Supersymmetric fermions on a graph of six sites and nine bonds

Spinless fermions may not occupy both ends of a bond, and the bonds are 1–2, 1–3, 2–4, 2–5, 2–6, 3–4, 3–5, 3–6, 5–6. Pᵢ projects on the states with all neighbours of i empty, and H = Σᵢ λᵢ²Pᵢ + Σ λᵢλⱼ(Pᵢc†ᵢcⱼPⱼ + h.c.), the second sum over bonds. Find the lowest eigenvalue E₀, and the particle numbers N at which it occurs, for
  (a) λ = (1, 2, 2, 1, 2, 2)
  (b) λ = (1, 3, 3, 1, 1, 1)
  (c) λ = (1, 1, 1, 1, 1, 1)
  (d) λ = (1, 2, 2, 2, 3, 2)

(a) Q = Σ λᵢcᵢPᵢ has Q² = 0 and QQ† + Q†Q = H. So H ≥ 0, and Q pairs every state of positive energy with one of the other parity. Counting configurations by N gives Witten's index 1 − 6 + 6 − 2 = −1, so E₀ = 0. With kets listing the occupied sites, created in ascending order, Q|i⟩ = λᵢ|∅⟩ and
  Q|14⟩ = −|1⟩ + |4⟩; Q|15⟩ = −2|1⟩ + |5⟩; Q|16⟩ = −2|1⟩ + |6⟩; Q|23⟩ = −2|2⟩ + 2|3⟩; Q|45⟩ = −2|4⟩ + |5⟩; Q|46⟩ = −2|4⟩ + |6⟩
  Q|145⟩ = 2|14⟩ − |15⟩ + |45⟩; Q|146⟩ = 2|14⟩ − |16⟩ + |46⟩
On N = 1 to 3, Q has the ranks 1, 4, 2, whatever the λ, as rescaling each ket by the product of its λᵢ shows. A sector has as many zero-energy states as configurations, minus the ranks of Q into it and out of it. At N = 1 the number of zero-energy states is 6 − 1 − 4 = 1, namely 2|1⟩ − 5|2⟩ − 5|3⟩ + 2|4⟩ + 4|5⟩ + 4|6⟩. On that state Q gives the coefficients 2 − 10 − 10 + 2 + 8 + 8 on |∅⟩, and Q† gives −2 + 2 on |14⟩, −4 + 4 on |15⟩, −4 + 4 on |16⟩, 10 − 10 on |23⟩, −4 + 4 on |45⟩, −4 + 4 on |46⟩. All these sums vanish. So E₀ = 0, and it occurs only at N = 1.

(b) Now
  Q|14⟩ = −|1⟩ + |4⟩; Q|15⟩ = −|1⟩ + |5⟩; Q|16⟩ = −|1⟩ + |6⟩; Q|23⟩ = −3|2⟩ + 3|3⟩; Q|45⟩ = −|4⟩ + |5⟩; Q|46⟩ = −|4⟩ + |6⟩
  Q|145⟩ = |14⟩ − |15⟩ + |45⟩; Q|146⟩ = |14⟩ − |16⟩ + |46⟩
On N = 1 to 3, Q has the ranks 1, 4, 2. At N = 1 the number of zero-energy states is 6 − 1 − 4 = 1, namely 3|1⟩ − 2|2⟩ − 2|3⟩ + 3|4⟩ + 3|5⟩ + 3|6⟩. On that state Q gives the coefficients 3 − 6 − 6 + 3 + 3 + 3 on |∅⟩, and Q† gives −3 + 3 on |14⟩, −3 + 3 on |15⟩, −3 + 3 on |16⟩, 6 − 6 on |23⟩, −3 + 3 on |45⟩, −3 + 3 on |46⟩. All these sums vanish. So E₀ = 0, and it occurs only at N = 1.

(c) Now
  Q|14⟩ = −|1⟩ + |4⟩; Q|15⟩ = −|1⟩ + |5⟩; Q|16⟩ = −|1⟩ + |6⟩; Q|23⟩ = −|2⟩ + |3⟩; Q|45⟩ = −|4⟩ + |5⟩; Q|46⟩ = −|4⟩ + |6⟩
  Q|145⟩ = |14⟩ − |15⟩ + |45⟩; Q|146⟩ = |14⟩ − |16⟩ + |46⟩
On N = 1 to 3, Q has the ranks 1, 4, 2. At N = 1 the number of zero-energy states is 6 − 1 − 4 = 1, namely |1⟩ − 2|2⟩ − 2|3⟩ + |4⟩ + |5⟩ + |6⟩. On that state Q gives the coefficients 1 − 2 − 2 + 1 + 1 + 1 on |∅⟩, and Q† gives −1 + 1 on |14⟩, −1 + 1 on |15⟩, −1 + 1 on |16⟩, 2 − 2 on |23⟩, −1 + 1 on |45⟩, −1 + 1 on |46⟩. All these sums vanish. So E₀ = 0, and it occurs only at N = 1.

(d) Now
  Q|14⟩ = −2|1⟩ + |4⟩; Q|15⟩ = −3|1⟩ + |5⟩; Q|16⟩ = −2|1⟩ + |6⟩; Q|23⟩ = −2|2⟩ + 2|3⟩; Q|45⟩ = −3|4⟩ + 2|5⟩; Q|46⟩ = −2|4⟩ + 2|6⟩
  Q|145⟩ = 3|14⟩ − 2|15⟩ + |45⟩; Q|146⟩ = 2|14⟩ − 2|16⟩ + |46⟩
On N = 1 to 3, Q has the ranks 1, 4, 2. At N = 1 the number of zero-energy states is 6 − 1 − 4 = 1, namely 2|1⟩ − 9|2⟩ − 9|3⟩ + 4|4⟩ + 6|5⟩ + 4|6⟩. On that state Q gives the coefficients 2 − 18 − 18 + 8 + 18 + 8 on |∅⟩, and Q† gives −4 + 4 on |14⟩, −6 + 6 on |15⟩, −4 + 4 on |16⟩, 18 − 18 on |23⟩, −12 + 12 on |45⟩, −8 + 8 on |46⟩. All these sums vanish. So E₀ = 0, and it occurs only at N = 1.